Proving Temple's hypothesis for ¹A₁′, ³E′ and ¹E′ in two electrons on charges 3/2, 1, 1 and 1 (centred triangle, R = 2 bohr)

Two electrons move in the continuum around fixed point charges: X(2), X(3) and X(4) form an equilateral triangle, at a distance R from X(1) at its centre, where R = 2. In atomic units Ĥ = h₁ + h₂ + 1/r₁₂, with h = −∇²/2 − (3/2)/r_X(1) − 1/r_X(2) − 1/r_X(3) − 1/r_X(4). Energies omit the Coulomb energy among the centres, 3·(3/2)/2 + 3·1/3.464 ≈ 3.116. The point group is D3h, with X(1) at (0, 0, 0), X(2) at (2.00, 0, 0), X(3) at (−1.00, 1.73, 0) and X(4) at (−1.00, −1.73, 0). In each of the sectors ¹A₁′ (totally symmetric), ³E′ (transforming like x) and ¹E′, the levels are E₀ ≤ E₁ ≤ …, with each multiplet counted once. How much repulsion must a bound on E₁ keep for Temple's inequality to bound E₀?

Bounds are rounded outwards (lower ones and ρ down, upper ones up). Gaps and widths come from the printed numbers, and the gaps are rounded up.

For a normalized ψ of K symmetrized correlated Gaussians, λ = ⟨Ĥ⟩ is an upper bound and r = (Ĥ − λ)ψ is the residual. If λ < ρ ≤ E₁, then (Ĥ − E₀)(Ĥ − ρ) ≥ 0, which gives Temple's E₀ ≥ λ − ‖r‖²/(ρ − λ). Even with half its kinetic energy, h is certified to stay above −4.1. So with T the electrons' kinetic energy and any s > 0, Ĥ + c ≥ (T + s)/2 for c = 8.2 + s/2. Dividing the product by Ĥ + c discounts the residual's short wavelengths, and gives the weighted bound E₀ ≥ λ − μ(ρ + c)/(ρ − λ) for a certified μ ≥ 2⟨r|(T + s)⁻¹|r⟩. Both norms are rounded up far enough to cover the rounding of λ.

The states of h below −0.455 are counted by the eigenvalues above 1 of its Birman–Schwinger kernel. Expanding that in 1540 Sturmians, with a bound on the rest, shows that eigenvalue number 31 is at most 0.975, so there are only 30: 7×a₁′ + 6×e′ + 4×a₂″ + 3×e″ + a₂′. Gaussian orbitals |i⟩ approximate those, and a₁′ + 2×e′ + e″ more, marked °, allow for correlation. Bounds on their residuals prove h ≥ Σ eᵢ|i⟩⟨i| − 0.455(1 − P), where P projects on all 37. These are the main ones used below, with their radius about the centre of charge, their mean inverse distance from each kind of centre (which shows where they sit) and their e:

orbital | √⟨r²⟩ | ⟨1/r_X(1)⟩ | ⟨1/r_X(2)⟩ | e
1a₁′ | 1.14 | 1.50 | 0.51 | −2.6337
1e′ | 2.13 | 0.56 | 0.60 | −1.7544
2a₁′ | 2.42 | 0.75 | 0.55 | −1.5012
2e′ | 2.7 | 0.44 | 0.43 | −1.0979
3a₁′ | 3.1 | 0.39 | 0.36 | −0.9648
3e′ | 4.0 | 0.35 | 0.31 | −0.8495
4a₁′ | 4.5 | 0.34 | 0.28 | −0.7671
4e′ | 4.8 | 0.27 | 0.27 | −0.6255
5e′ | 5.0 | 0.25 | 0.24 | −0.5907
7a₁′ | 7.5 | 0.21 | 0.18 | −0.4699
8a₁′° | 3.2 | 1.20 | 0.51 | −0.3239
7e′° | 3.9 | 0.50 | 0.49 | −0.2968

Without repulsion a configuration has its bare energy, the sum of its e. A state with an electron outside P is only known to lie above −2.6337 − 0.455 = −3.0887, a ceiling on every bound from these orbitals. Bazley's projection restores part of the repulsion: by Cauchy–Schwarz, 1/r₁₂ is at least the operator that is (Q r₁₂ Q)⁻¹ on a set Q of configurations and 0 elsewhere, so that replacement lowers every level. A bound is set either by an eigenvalue of the matrix inside Q or by something left outside. Q starts from the lowest two configurations. Each later step adds the lowest one outside if that holds the bound down, and otherwise the one that gains most at that step. The first few give a certificate: with their bare energies D on a diagonal and a rounded matrix M ≥ Q r₁₂ Q, completing squares in D + M⁻¹ − x leaves as many negative ones as there are eigenvalues below x. That is done with the exact M⁻¹ and shown rounded, without terms under 0.0005, and rounding M and x can leave it a little below the table's row for the same configurations. The conclusions use each table's last row, and not these short certificates. Each table also shows how far below λ the two bounds on E₀ fall with that ρ, rounded up.

¹A₁′ has 8·9/2 (a₁′⊗a₁′) + 8·9/2 (e′⊗e′) + 4·5/2 (a₂″⊗a₂″) + 4·5/2 (e″⊗e″) + 1·2/2 (a₂′⊗a₂′) = 93 configurations. With K = 128 (41 s), λ = −4.4611120, ‖r‖² = 0.0358, s = 2, c = 9.2 and μ = 3.22×10⁻⁶.

added to Q | its bare energy | ρ set by | ρ | ρ − λ | Temple gap | weighted gap
nothing |  | 1a₁′ 2a₁′ | −4.135 | 0.3261120 | 0.110 | 0.0000501
(1a₁′)² | −2.6337 − 2.6337 = −5.2674 | 1a₁′ 2a₁′ | −4.135 | 0.3261120 | 0.110 | 0.0000501
1a₁′ 2a₁′ | −2.6337 − 1.5012 = −4.1349 | Q's matrix | −3.653 | 0.8081120 | 0.0444 | 0.0000222
1a₁′ 4a₁′ | −2.6337 − 0.7671 = −3.4008 | Q's matrix | −3.643 | 0.8181120 | 0.0438 | 0.0000219
(2a₁′)² | −1.5012 − 1.5012 = −3.0024 | Q's matrix | −3.637 | 0.8241120 | 0.0435 | 0.0000218
1a₁′ 8a₁′° | −2.6337 − 0.3239 = −2.9576 | Q's matrix | −3.630 | 0.8311120 | 0.0431 | 0.0000216
1a₁′ 7a₁′ | −2.6337 − 0.4699 = −3.1036 | Q's matrix | −3.626 | 0.8351120 | 0.0429 | 0.0000215
all 93 |  | Q's matrix | −3.604 | 0.8571120 | 0.0418 | 0.0000211

Dropping the repulsion already gives ρ > λ. For the first three, with x = −3.644:

rows of M | rows of M⁻¹, to four decimals | diagonal of D + M⁻¹ − x
1.447  −0.515  −0.105 | 0.7550  0.1714  0.0397 | −0.8684
−0.515  2.395  −0.546 | 0.1714  0.4687  0.0629 | −0.0222
−0.105  −0.546  4.353 | 0.0397  0.0629  0.2386 | 0.4818

The quadratic form is about −0.868(v₁ − 0.197v₂ − 0.046v₃)² + 0.484(v₃ + 0.146v₂)² + 0.0013v₂². Outside Q nothing is below 1a₁′ 3a₁′ at −3.5985, so E₁ ≥ −3.644, against the table's −3.643.

³E′ has 8·8 (a₁′⊗e′) + 8·7/2 (e′⊗e′) + 8·1 (e′⊗a₂′) + 4·4 (a₂″⊗e″) + 4·3/2 (e″⊗e″) = 122 configurations. With K = 128 (39 s), λ = −3.937562, ‖r‖² = 0.0462, s = 2, c = 9.2 and μ = 1.20×10⁻⁵.

added to Q | its bare energy | ρ set by | ρ | ρ − λ | Temple gap | weighted gap
nothing |  | 1a₁′ 2e′ | −3.732 | 0.205562 | 0.225 | 0.000320
1a₁′ 1e′ | −2.6337 − 1.7544 = −4.3881 | 1a₁′ 2e′ | −3.732 | 0.205562 | 0.225 | 0.000320
1a₁′ 2e′ | −2.6337 − 1.0979 = −3.7316 | 1a₁′ 3e′ | −3.484 | 0.453562 | 0.102 | 0.000152
1a₁′ 3e′ | −2.6337 − 0.8495 = −3.4832 | Q's matrix | −3.375 | 0.562562 | 0.0822 | 0.000125
1a₁′ 7e′° | −2.6337 − 0.2968 = −2.9305 | Q's matrix | −3.372 | 0.565562 | 0.0817 | 0.000124
1a₁′ 4e′ | −2.6337 − 0.6255 = −3.2592 | Q's matrix | −3.369 | 0.568562 | 0.0813 | 0.000124
1a₁′ 5e′ | −2.6337 − 0.5907 = −3.2244 | Q's matrix | −3.367 | 0.570562 | 0.0810 | 0.000123
all 122 |  | Q's matrix | −3.356 | 0.581562 | 0.0795 | 0.000121

Dropping the repulsion already gives ρ > λ. For the first three, with x = −3.377:

rows of M | rows of M⁻¹, to four decimals | diagonal of D + M⁻¹ − x
2.45  −0.07  −0.44 | 0.4170  0.0127  0.0470 | −0.5941
−0.07  2.81  −0.14 | 0.0127  0.3569  0.0141 | 0.0023
−0.44  −0.14  3.94 | 0.0470  0.0141  0.2596 | 0.1534

The quadratic form is about −0.594(v₁ − 0.021v₂ − 0.079v₃)² + 0.157(v₃ + 0.096v₂)² + 0.0011v₂². Outside Q nothing is below 1a₁′ 4e′ at −3.2592, so E₁ ≥ −3.377, against the table's −3.375.

¹E′ has 8·8 (a₁′⊗e′) + 8·9/2 (e′⊗e′) + 8·1 (e′⊗a₂′) + 4·4 (a₂″⊗e″) + 4·5/2 (e″⊗e″) = 134 configurations. With K = 128 (37 s), λ = −3.844034, ‖r‖² = 0.0470, s = 2, c = 9.2 and μ = 1.40×10⁻⁵.

added to Q | its bare energy | ρ set by | ρ | ρ − λ | Temple gap | weighted gap
nothing |  | 1a₁′ 2e′ | −3.732 | 0.112034 | 0.420 | 0.000684
1a₁′ 1e′ | −2.6337 − 1.7544 = −4.3881 | 1a₁′ 2e′ | −3.732 | 0.112034 | 0.420 | 0.000684
1a₁′ 2e′ | −2.6337 − 1.0979 = −3.7316 | (1e′)² | −3.509 | 0.335034 | 0.141 | 0.000238
(1e′)² | −1.7544 − 1.7544 = −3.5088 | 1a₁′ 3e′ | −3.484 | 0.360034 | 0.131 | 0.000223
1a₁′ 3e′ | −2.6337 − 0.8495 = −3.4832 | Q's matrix | −3.369 | 0.475034 | 0.0990 | 0.000172
1a₁′ 7e′° | −2.6337 − 0.2968 = −2.9305 | Q's matrix | −3.366 | 0.478034 | 0.0984 | 0.000171
1a₁′ 4e′ | −2.6337 − 0.6255 = −3.2592 | Q's matrix | −3.363 | 0.481034 | 0.0978 | 0.000170
all 134 |  | Q's matrix | −3.351 | 0.493034 | 0.0954 | 0.000167

Dropping the repulsion already gives ρ > λ. For the first three, with x = −3.369:

rows of M | rows of M⁻¹, to four decimals | diagonal of D + M⁻¹ − x
2.08  −0.17  0.33 | 0.4915  0.0232  −0.0556 | −0.5276
−0.17  2.76  −0.35 | 0.0232  0.3693  0.0439 | 0.0067
0.33  −0.35  2.77 | −0.0556  0.0439  0.3732 | 0.2334

The quadratic form is about −0.528(v₁ − 0.044v₂ + 0.105v₃)² + 0.239(v₃ + 0.173v₂)² + 0.0006v₂². Outside Q nothing is below 1a₁′ 3e′ at −3.4832, so E₁ ≥ −3.4832.

Below, E₀ is enclosed by λ and the smallest gap. Separate Ritz calculations bound E₁ from above. The width of E₀'s enclosure is given relative to the ionization energy (the ion's ground energy, from a separate trial function, less this level's upper bound: −2.633 + 4.461 = 1.828 for ¹A₁′, −2.633 + 3.937 = 1.304 for ³E′, −2.633 + 3.844 = 1.211 for ¹E′).

sector | leading configurations of E₀ → E₁ (uncertified) | E₀ | width | E₁ | E₁ − E₀
¹A₁′ | (1a₁′)² (91%) → 1a₁′ 2a₁′ (79%) | [−4.4611331, −4.4611120] | 0.0012% | [−3.604, −3.549] | [0.857, 0.913]
³E′ | 1a₁′ 1e′ (98%) → 1a₁′ 2e′ (93%) | [−3.937683, −3.937562] | 0.0093% | [−3.356, −3.345] | [0.581, 0.593]
¹E′ | 1a₁′ 1e′ (94%) → 1a₁′ 2e′ (85%) | [−3.844201, −3.844034] | 0.014% | [−3.351, −3.338] | [0.493, 0.507]

The second Ritz value of ψ's Gaussians, −3.542 in ¹A₁′, −3.308 in ³E′ and −3.260 in ¹E′, is above E₁ and would be a false ρ. The lowest triplet is ³E′, as the same methods give ³A₁′ ≥ −3.7187, ³A₂″ ≥ −3.5695, ³E″ ≥ −3.2366 and at least −3.1665 in every other sector.